Choosing N-representability conditions beyond P, Q and G: one C=C bond and one C–C σ bond of the molecule FC(F)=C1C=C1 with its C5–C6 bond stretched to 1.50 Å

The molecule C₄H₂F₂ (SMILES FC(F)=C1C=C1, with its heavy atoms numbered from the left), with its C5–C6 bond stretched from 1.32 to 1.50 Å. Bond lengths in Å: C4–C5 1.45. We keep 6 electrons in 6 localized RHF/6-31G orbitals, and freeze the other 38. Filled in the mean field: 1 = σ(C5–C6), 2 = σ(C4–C5), 3 = π(C5–C6). Empty: 4 = π*(C5–C6), 5 = σ*(C4–C5), 6 = σ*(C5–C6).

H = Σ h_pq E_pq + ½ Σ (pq|rs)(E_pq E_rs − δ_qr E_ps), where E_pq = a_p†a_q + b_p†b_q, and a and b annihilate up and down electrons. Our bounds are for this finite model, defined by these rounded integrals, with h_pq = h_qp, (pq|rs) = (qp|rs) = (rs|pq) and all others zero. Repulsion integrals under 8 were replaced by their mean field. All energies are in millihartree.
h11 = −3080, h22 = −3054, h33 = −2495, h44 = −2326, h55 = −2155, h66 = −2287, h12 = −287, h15 = 109, h16 = −127, h25 = 173, h26 = −102, h34 = −148, h56 = 34
(11|11) = 655, (11|22) = 412, (11|33) = 453, (11|44) = 476, (11|55) = 430, (11|66) = 616, (22|22) = 673, (22|33) = 399, (22|44) = 402, (22|55) = 635, (22|66) = 430, (33|33) = 416, (33|44) = 436, (33|55) = 403, (33|66) = 455, (44|44) = 483, (44|55) = 411, (44|66) = 496, (55|55) = 647, (55|66) = 450, (66|66) = 624
(12|12) = 16, (13|13) = 41, (14|14) = 20, (15|15) = 17, (16|16) = 156, (23|23) = 25, (24|24) = 19, (25|25) = 156, (26|26) = 17, (34|34) = 136, (35|35) = 14, (36|36) = 22, (45|45) = 17, (46|46) = 34, (56|56) = 20
(11|12) = 28, (11|15) = −33, (11|25) = −65, (11|26) = 20, (11|56) = −22, (22|12) = 23, (22|15) = −20, (22|16) = 70, (22|26) = 32, (22|34) = 84, (22|56) = −22, (33|12) = 20, (33|15) = −18, (33|25) = −33, (33|26) = 15, (33|56) = −16, (44|12) = 16, (44|15) = −15, (44|25) = −62, (44|26) = 13, (44|56) = −14, (55|12) = 22, (55|15) = −19, (55|16) = 81, (55|26) = 28, (55|34) = 85, (55|56) = −22, (66|12) = 25, (66|15) = −28, (66|25) = −76, (66|26) = 18, (66|56) = −22
(12|15) = −14, (12|26) = 14, (12|56) = −15, (13|23) = 14, (13|24) = 10, (13|45) = −9, (13|46) = 34, (14|36) = 21, (15|26) = −14, (15|56) = 16, (16|25) = −53, (16|34) = 111, (23|24) = 20, (23|35) = −9, (23|45) = −16, (23|46) = 11, (24|35) = −12, (24|45) = −17, (24|46) = 8, (25|34) = −55, (26|56) = −17, (35|45) = 13, (45|46) = −8

How cheaply can we bound the energy E of the lowest singlet to within 2? The variational 2-RDM (two-electron reduced density matrix) lower bound, or bootstrap, is a semidefinite program. Its unknowns are the one- and two-body moments (expectation values), and it minimizes ⟨H⟩ under conditions that the true state meets. The moments that it finds, the minimizer, need not be those of any state. They can be taken real, and averaged over spin rotations and the changes of orbitals' signs that leave H unchanged. We start with the sum rules ⟨N⟩ = 6, ⟨E_pq N⟩ = 6⟨E_pq⟩ and ⟨S²⟩ = 0, and with ⟨O†O⟩ ≥ 0 for every O that removes two electrons (the P condition), adds two (Q) or moves one (G). At each step we try further conditions, going on to larger ones, up to a limit, if none gains much. We shortlist them by their results, and from that list keep the cheapest that meets the target, or else the cheapest that gains at least two thirds as much as the best.

For orbital 1, say, α1 = a1†a1, β1 = b1†b1, α1′ = 1 − α1, n1 = E11, m1 = 2 − n1, S1 is its spin, and z1, s1 and d1 project on zero, single and double occupation. A configuration lists the number of electrons in each orbital. The upper bound comes from a truncated configuration-interaction (CI) trial state, here multireference CISD (up to two electrons moved from 222000 or 220200), at −10705.70. Its main configurations, with their weights rounded down, are 222000 93.3%, 220200 3.4%, 121101 1.3%, 022002 0.62%, 202020 0.59%, 211110 0.24%. We build several such states with the help of full CI, which is affordable here, and pick one with a small error. Full CI also guides the search, by showing how much is left to gain. Numbers are computed in floating point unless they are called proved. Proved bounds are rounded outwards. Unproved energies and gains can be off by 1 in their last digit, as we round them so that they add up. Working uses the printed numbers, an expectation value given without working uses the unrounded moments, and a 0 may be a small number rounded.

Step 1. P, Q and G give −10711.42, which leaves a gap of 5.72. We show a few of the moments, rounded, in units of 10⁻⁵. We mostly pick ones that differ a lot from the trial state's, or that a test below depends on.
moment | meaning | trial state | minimizer
d4 | π*(C5–C6) doubly occupied | 3604 | 4045
m3n4 | holes in π(C5–C6) times electrons in π*(C5–C6) | 15807 | 17745
n4n5 | electrons in π*(C5–C6) times electrons in σ*(C4–C5) | 435 | 1322
n5n6 | electrons in σ*(C4–C5) times electrons in σ*(C5–C6) | 176 | 943
S4·S6 | spin correlation of π*(C5–C6) and σ*(C5–C6) | −614 | −818
E52² | a pair from σ(C4–C5) to σ*(C4–C5) | −15550 | −18061
E61E43 | electrons from σ(C5–C6) to σ*(C5–C6) and from π(C5–C6) to π*(C5–C6) | −20264 | −22089
Against the trial state, the minimizer changes the terms of H that move no electrons by +10.0. Among the others, it saves most on moving two electrons from σ(C5–C6) and π(C5–C6) to π*(C5–C6) and σ*(C5–C6) (−4.1), then a pair from σ(C4–C5) to σ*(C4–C5) (−3.9), then a pair from σ(C5–C6) to σ*(C5–C6) (−3.0).
With K = n4 + n5 + n6 electrons excited, ⟨K(K − 1)⟩/⟨K⟩ would be 1 for double excitations alone. It is 1.08 in the trial state and 1.32 in the minimizer, whose excitations come in larger bunches.

Erdahl's T1 condition is ⟨O†O + OO†⟩ ≥ 0 for any sum O of products of three annihilators. The three-body terms cancel. T2 is like T1, but for products of a creator followed by two annihilators. The negative eigenvalues of the whole T1 matrix, over spin orbitals, add up to −8652 in those units, with most weight on products of the orbitals 235 (11%), 125 (8%), 346 (8%) and 245 (8%). Those of T2 add up to −40325, led by 4†25 (3%), 3†34 (3%), 4†34 (3%) and 3†25 (3%).

To find the numbered tests, we scan thousands of simple inequalities at the minimizer, and pick a few that it breaks, favouring short ones with a large estimated gain. For contrast, we sometimes add one that it meets.

(1) Let T = S1 + S2 + S5, the spin of σ(C5–C6), σ(C4–C5) and σ*(C4–C5), and X = s1 − s2 − s5. If just 1 is singly occupied, X = 1 and a spin is left over, so T² ≥ ¾. Otherwise X ≤ 0. So T² ≥ ¾X.
⟨T² − ¾X⟩ = ⟨(3/2) s2 + (3/2) s5 + 2 S1·S2 + 2 S1·S5 + 2 S2·S5⟩ = (3/2)(337) + (3/2)(282) + 2(−128) + 2(24) + 2(−147) = 426.5, so it holds. The trial state gives 854.

(2) An odd number of electrons in π(C5–C6), π*(C5–C6) and σ*(C5–C6) leaves a net spin. With Y = m3 − n4 − n6 + 1 and T = S3 + S4 + S6, Y + 2Tz is odd, so its square is at least 1, and averaging over rotations gives 3Y² + 4T² ≥ 3.
⟨Y²⟩ = ⟨1 + 3 m3 − n4 − n6 + 2 z3 + 2 d4 + 2 d6 − 2 m3n4 − 2 m3n6 + 2 n4n6⟩ = 100000 + 3(9598) − 9733 − 3389 + 2(4047) + 2(4045) + 2(932) − 2(17745) − 2(1979) + 2(1888) = 98048
⟨T²⟩ = ⟨¾ s3 + ¾ s4 + ¾ s6 + 2 S3·S4 + 2 S3·S6 + 2 S4·S6⟩ = ¾(1504) + ¾(1643) + ¾(1525) + 2(−758) + 2(430) + 2(−818) = 1212
⟨3Y² + 4T² − 3⟩ = 3(98048) + 4(1212) − 300000 = −1008, which is impossible. The trial state gives 816. Mixing in 1008/1824 ≈ 55% of the trial state would repair it, so alone it can close at most that much of the gap.

(3) X = n4 − m3, the electrons in π(C5–C6) and π*(C5–C6) less 2, takes integer values, so X² ≥ X.
⟨X⟩ = ⟨n4 − m3⟩ = 9733 − 9598 = 135
⟨X²⟩ = ⟨m3 + n4 + 2 z3 + 2 d4 − 2 m3n4⟩ = 9598 + 9733 + 2(4047) + 2(4045) − 2(17745) = 25
⟨½X(X − 1)⟩ = ½(25) − ½(135) = −55, which is impossible. The trial state gives 128. So alone it can close at most 55/183 ≈ 30% of the gap.

T2′ extends T2 by letting each of its two squares add its own single annihilators, on any of the same orbitals, to O. Braces limit O to some orbitals. Three sets in braces give the orbitals for each of O's three factors. Doublet or quartet limits O to that spin. We can ask that a few orbitals have a positive reduced density matrix, with only the electron numbers and spins that the other orbitals can complete. Its higher moments are new unknowns, shared with any other condition on those orbitals.
A condition's cost is its number of Lagrange multipliers: one for an equation or inequality, and r(r + 1)/2 for each spin block with r rows, which makes 2034 for P, Q and G. Its least eigenvalue is that of its matrix at the current minimizer, in the moments' units, with a row for each distinct product of operators. Its gain is the rise in the bound when we add it and solve again. A density matrix has a row for each allowed state. Higher moments are chosen to make the least eigenvalue as large as possible, even where kept conditions share them.
To search for good orbitals for a type of condition, we estimate the gains of many choices, solve with up to three of the most promising, and list the best. Other candidates may just take the orbitals of a numbered test. In all we solve with 23 conditions, and list 10.
condition | cost | least eigenvalue | gain
(2) alone | 1 | – | 0.02
(3) alone | 1 | – | 0.01
T1 on {3,4,6} | 37 | −91 | 0.07
quartet T2 on {4,5}†{2,4,5}{3,4,5} | 78 | −141 | 0.20
T2′ on {3,6} | 81 | −107 | 0.02
T2 on {4,5,6}†{5}{2,3} | 99 | −115 | 0.16
T1 on {1,3}{3,4}{3,4,6} | 101 | −153 | 0.26
density matrix of {3,4,6} | 105 | −9.5 | 0.13
T2 on {4,5,6}†{5}{1,2,3} | 216 | −157 | 0.42
T1 on {1,2,5,6} | 220 | −211 | 0.75
We keep T1 on {1,2,5,6}, and the gap falls to 4.97.

Step 2. The unit is now 10⁻⁴.
moment | meaning | trial state | minimizer
z3 | π(C5–C6) empty | 358 | 414
m3n4 | holes in π(C5–C6) times electrons in π*(C5–C6) | 1581 | 1757
m3n5 | holes in π(C5–C6) times electrons in σ*(C4–C5) | 45 | 156
n4n5 | electrons in π*(C5–C6) times electrons in σ*(C4–C5) | 43 | 152
E61E43 | electrons from σ(C5–C6) to σ*(C5–C6) and from π(C5–C6) to π*(C5–C6) | −2026 | −2178
⟨K(K − 1)⟩/⟨K⟩ is 1.33, against 1.08 in the trial state.

The negative eigenvalues of T1 add up to −689, led by 235 (15%), 146 (11%), 134 (9%) and 346 (8%). Those of T2 add up to −3377, led by 3†34 (5%), 4†34 (5%), 4†25 (4%) and 3†14 (3%).

(4) This tests the amplitude for moving two electrons from π(C5–C6) and π*(C5–C6) to σ(C4–C5) and σ*(C4–C5) with the T1 operators u = a2a3b5, v = a2b3a5 and w = a3b3a4, writing (u,v) for ⟨u†v + vu†⟩.
(u,u) = ⟨α2α3β5 + α2′α3′β5′⟩ = ⟨½ n5 + ¼ m2m3 − ¼ m2n5 − ¼ m3n5 + ⅓ S2·S3 − ⅓ S2·S5 − ⅓ S3·S5⟩ = ½(205) + ¼(123) − ¼(367) − ¼(156) + ⅓(−7) − ⅓(−18) − ⅓(12) ≈ 2.2
(v,v) = ⟨α2β3α5 + α2′β3′α5′⟩ = ⟨½ n5 + ¼ m2m3 − ¼ m2n5 − ¼ m3n5 − ⅓ S2·S3 + ⅓ S2·S5 − ⅓ S3·S5⟩ = ½(205) + ¼(123) − ¼(367) − ¼(156) − ⅓(−7) + ⅓(−18) − ⅓(12) ≈ −5.2, which is already impossible
(w,w) = ⟨α3β3α4 + α3′β3′α4′⟩ = ⟨½ n4 + z3 − ½ m3n4⟩ = ½(963) + 414 − ½(1757) = 17
(u,v) = ⟨−a3†b5†b3a5⟩ = ⟨⅔ S3·S5⟩ = ⅔(12) = 8
(u,w) = ⟨a2†b5†b3a4⟩ = ⟨⅙ E23E54 + ⅓ E53E24⟩ = ⅙(34) + ⅓(40) = 19
(v,w) = ⟨a2†a5†a4a3⟩ = ⟨⅙ E23E54 − ⅙ E53E24⟩ = ⅙(34) − ⅙(40) = −1
For O = u − v − w, (O,O) = 2.2 + (−5.2) + 17 − 2(8) − 2(19) + 2(−1) = −42, which is impossible. The trial state gives 23.6.

(5) The spin of σ*(C5–C6) can couple to π(C5–C6) only while that holds one electron, and S3·S6 is −¾ in a singlet and ¼ in a triplet. So S3·S6 ≤ ¼ s3.
⟨¼ s3 − S3·S6⟩ = ¼(125) − 42 = −10.75, which is impossible. The trial state gives 6.6. So alone it can close at most 10.75/17.35 ≈ 62% of the gap.

We solve with 16 conditions, and list 9.
condition | cost | least eigenvalue | gain
(5) alone | 1 | – | 0.05
T1 on {3}{2,3}{4,5} | 24 | −16 | 0.12
(5) for every choice of orbitals | 30 | – | 0.10
T1 on {1,4,6} | 37 | −16 | 0.04
T2′ on {3,5}†{3}{3,5} | 58 | −3.2 | 0.00
doublet T2 on {2,4,5}†{5}{2,3,4} | 171 | −24 | 0.32
T1 on {2,3,4,5} | 220 | −25 | 0.63
T2 on {3,4,5,6}†{5}{2,3,5} | 246 | −22 | 0.26
T1 on {1,3}{2,3}{4,5,6} | 276 | −28 | 0.77
We keep T1 on {2,3,4,5}, and the gap falls to 4.34.

Step 3.
moment | meaning | trial state | minimizer
m3 | holes in π(C5–C6) | 875 | 946
n4 | electrons in π*(C5–C6) | 879 | 963
m1n6 | holes in σ(C5–C6) times electrons in σ*(C5–C6) | 433 | 515
m3n4 | holes in π(C5–C6) times electrons in π*(C5–C6) | 1581 | 1732
E61E43 | electrons from σ(C5–C6) to σ*(C5–C6) and from π(C5–C6) to π*(C5–C6) | −2026 | −2188
⟨K(K − 1)⟩/⟨K⟩ is 1.26, against 1.08 in the trial state.

The negative eigenvalues of T1 add up to −501, led by 136 (11%), 146 (10%), 346 (10%) and 245 (10%). Those of T2 add up to −2616, led by 4†34 (4%), 3†34 (4%), 1†34 (3%) and 4†14 (3%).

(6) This tests the amplitude for moving two electrons from σ(C4–C5) and σ*(C4–C5) to σ(C5–C6) and σ*(C5–C6) with the T1 operators u = b1a4a6, v = b2a4a5, w = a3a4b4 and x = a1a4b6.
(u,u) = ⟨β1α4α6 + β1′α4′α6′⟩ = ⟨½ m1 − ¼ m1n4 − ¼ m1n6 + ¼ n4n6 − ⅓ S1·S4 − ⅓ S1·S6 + ⅓ S4·S6⟩ = 26
(v,v) = ⟨β2α4α5 + β2′α4′α5′⟩ = ⟨½ m2 − ¼ m2n4 − ¼ m2n5 + ¼ n4n5 − ⅓ S2·S4 − ⅓ S2·S5 + ⅓ S4·S5⟩ = 10
(w,w) = ⟨α3α4β4 + α3′α4′β4′⟩ = ⟨½ m3 + d4 − ½ m3n4⟩ = 15
(x,x) = ⟨α1α4β6 + α1′α4′β6′⟩ = ⟨½ m1 − ¼ m1n4 − ¼ m1n6 + ¼ n4n6 + ⅓ S1·S4 − ⅓ S1·S6 − ⅓ S4·S6⟩ = 107
(u,v) = ⟨a6†b1†b2a5⟩ = ⟨⅓ E12E65 + ⅙ E62E15⟩ = 10
(u,w) = ⟨−a6†b1†b4a3⟩ = ⟨−⅙ E13E64 − ⅓ E63E14⟩ = 18
(u,x) = ⟨−a1†b6†b1a6⟩ = ⟨⅔ S1·S6⟩ = −56
(v,w) = ⟨−a5†b2†b4a3⟩ = ⟨−⅙ E23E54 − ⅓ E53E24⟩ = −9
(v,x) = ⟨−a1†b6†b2a5⟩ = ⟨−⅙ E12E65 − ⅓ E62E15⟩ = −4
(w,x) = ⟨a1†b6†b4a3⟩ = ⟨⅓ E13E64 + ⅙ E63E14⟩ = −30
For O = 6u − 4v − 3w + 2x, (O,O) = 36(26) + 16(10) + 9(15) + 4(107) − 48(10) − 36(18) + 24(−56) + 24(−9) − 16(−4) − 12(−30) = −605, which is impossible. The trial state gives 194.

We solve with 31 conditions, and list 12. From a long list like this one we also drop some at random, but never the best of all.
condition | cost | least eigenvalue | gain
(6) with any coefficients | 10 | −9.3 | 0.23
T2′ on {1,4} | 81 | −19 | 0.01
doublet T2 on {4,6}†{1,3}{4,6} | 136 | −16 | 0.13
T1 on {4}{1,2,3}{4,5,6} | 141 | −16 | 0.42
density matrices of {2,3,6} and {2,5,6} | 210 | −1.8 | 0.24
quartet T2 on {1,3,4}†{3,4}{1,2,4,6} | 231 | −19 | 0.18
T1 on {1,3}{2,3}{4,5,6} | 276 | −16 | 0.56
T1 on {4,6}{1,2,3}{4,5,6} | 345 | −23 | 0.70
T2 on {1,2,3,4}†{1,3}{4,6} | 664 | −18 | 0.20
density matrix of {1,2,5,6} | 860 | −0.43 | 0.84
T1 on {1,2,3,4,6} | 875 | −28 | 0.65
quartet T2 on {1,3,4,5,6} | 1275 | −28 | 0.92
We keep T1 on {4,6}{1,2,3}{4,5,6}, and the gap falls to 3.64.

Step 4. The unit is now 10⁻⁵.
moment | meaning | trial state | minimizer
m1m2 | holes in σ(C5–C6) times holes in σ(C4–C5) | 208 | 674
m1n6 | holes in σ(C5–C6) times electrons in σ*(C5–C6) | 4331 | 4939
m3n4 | holes in π(C5–C6) times electrons in π*(C5–C6) | 15807 | 16719
n5n6 | electrons in σ*(C4–C5) times electrons in σ*(C5–C6) | 176 | 612
E61E43 | electrons from σ(C5–C6) to σ*(C5–C6) and from π(C5–C6) to π*(C5–C6) | −20264 | −21742
Against the trial state, the minimizer changes the terms of H that move no electrons by +7.5. Among the others, it saves most on moving two electrons from σ(C5–C6) and π(C5–C6) to π*(C5–C6) and σ*(C5–C6) (−3.1), then a pair from σ(C5–C6) to σ*(C5–C6) (−2.2), then a pair from σ(C4–C5) to σ*(C4–C5) (−1.8).

The negative eigenvalues of T1 add up to −2920, led by 235 (9%), 346 (9%), 146 (8%) and 136 (7%). Those of T2 add up to −15326, led by 4†34 (4%), 3†34 (4%), 1†34 (4%) and 4†25 (3%).

(7) This tests the amplitude for moving two electrons from σ(C5–C6) and π*(C5–C6) to π(C5–C6) and σ*(C5–C6) with the T1 operators u = a1b1a6, v = a1b3a4, w = a3b3a6 and x = a2b2a6.
(u,u) = ⟨α1β1α6 + α1′β1′α6′⟩ = ⟨½ n6 + z1 − ½ m1n6⟩ = 76
(v,v) = ⟨α1β3α4 + α1′β3′α4′⟩ = ⟨½ n4 + ¼ m1m3 − ¼ m1n4 − ¼ m3n4 − ⅓ S1·S3 + ⅓ S1·S4 − ⅓ S3·S4⟩ = 1081
(w,w) = ⟨α3β3α6 + α3′β3′α6′⟩ = ⟨½ n6 + z3 − ½ m3n6⟩ = 4515
(x,x) = ⟨α2β2α6 + α2′β2′α6′⟩ = ⟨½ n6 + z2 − ½ m2n6⟩ = 2101
(u,v) = ⟨a6†b1†b3a4⟩ = ⟨⅓ E13E64 + ⅙ E63E14⟩ = −273
(u,w) = ⟨a3†b3†b1a1⟩ = ⟨½ E31²⟩ = 371
(u,x) = ⟨a2†b2†b1a1⟩ = ⟨½ E21²⟩ = 150
(v,w) = ⟨a3†a6†a4a1⟩ = ⟨⅙ E31E64 − ⅙ E61E34⟩ = −2048
(v,x) = 0
(w,x) = ⟨a3†b3†b2a2⟩ = ⟨½ E32²⟩ = 373
For O = 9u + 6v + 2w − x, (O,O) = 81(76) + 36(1081) + 4(4515) + 2101 + 108(−273) + 36(371) − 18(150) + 24(−2048) − 12(0) − 4(373) = −4239, which is impossible. The trial state gives 6065.

We solve with 18 conditions, and list 8.
condition | cost | least eigenvalue | gain
T1 on {4,6}{1,2,3}{1,2,3} | 192 | −65 | 0.07
T2 on {1,2,3}†{1,3}{4,6} | 378 | −30 | 0.02
T1 on {1,4}{3,4,5,6}{3,4,5,6} | 451 | −77 | 0.16
T1 on {1,2,3,4,6} | 875 | −159 | 0.39
quartet T2 on {1,2,3,4,6}†{1,3,5,6}{2,3,5,6} | 1275 | −77 | 0.35
T2′ on {1,2,3}†{4,6}{1,2,3,6} | 1771 | −125 | 0.29
all of T1 | 2695 | −184 | 1.09
T2 on {1,3,4,5,6}†{1,3,4}{4,5,6} | 4475 | −118 | 0.39
We keep all of T1, and the gap falls to 2.55.

Step 5. The unit is now 10⁻⁴.
moment | meaning | trial state | minimizer
m1 | holes in σ(C5–C6) | 301 | 331
n5 | electrons in σ*(C4–C5) | 174 | 198
n6 | electrons in σ*(C5–C6) | 301 | 329
E52E43 | electrons from σ(C4–C5) to σ*(C4–C5) and from π(C5–C6) to π*(C5–C6) | 810 | 977
E61E43 | electrons from σ(C5–C6) to σ*(C5–C6) and from π(C5–C6) to π*(C5–C6) | −2026 | −2187

The whole T1 matrix has hardly any negative part. The negative eigenvalues of T2 add up to −367, led by 4†34 (10%), 3†34 (6%), 6†16 (4%) and 6†46 (3%).

We solve with 9 conditions, and list 6.
condition | cost | least eigenvalue | gain
T2 on {4,5,6}†{1,3}{4,5,6} | 837 | −4.1 | 0.09
density matrix of {2,3,5,6} | 860 | −0.19 | 0.19
T1 on {1,2,3,4,6} | 875 | 0.12 | 0.00
doublet T2 on {1,4,5,6}†{1,3,4}{2,4,5,6} | 4278 | −10 | 0.34
T2 on {1,2,3,4,5,6}†{3,4}{1,2,3,4,5,6} | 8745 | −21 | 0.57
T2′ on {1,2,3,5,6}†{1,2,3,4}{1,3,4,6} | 9403 | −11 | 0.39
The last addition has cut the gain of T1 on {1,2,3,4,6} from 0.39 to 0.00. We keep T2 on {1,2,3,4,5,6}†{3,4}{1,2,3,4,5,6}, and the gap falls to 1.98.

These five additions cost 12225, and meet the target. Leaving out each addition in turn would lose 0.00, 0.00, 0.00, 0.54 and 0.57. So T1 on {4,6}{1,2,3}{4,5,6}, the costliest that the target can spare, could now be dropped, which would save 345 and leave a gap of 1.98. For comparison, P, Q and G would leave 2.55 with all of T1 at a cost of 2695, or 1.20 with all of T2′ at a cost of 30201.

For the conditions that we kept, the Lagrange multipliers write H as a constant plus terms with nonnegative expectation values (a sum-of-squares certificate, too long to print). Rounding them and the trial state, checking in exact arithmetic and rounding the result outwards proves −10707.68 ≤ E ≤ −10705.69.
Evaluating the certificate in the trial state shows where the remaining gap is, rounded so as to add up: 0.08 in P, 0.10 in Q, 1.22 in G, 0.31 in all of T1 and 0.27 in T2 on {1,2,3,4,5,6}†{3,4}{1,2,3,4,5,6}. The other conditions have under 0.01 each. Full CI gives −10706.59, so 0.89 of the gap is the trial state's own error.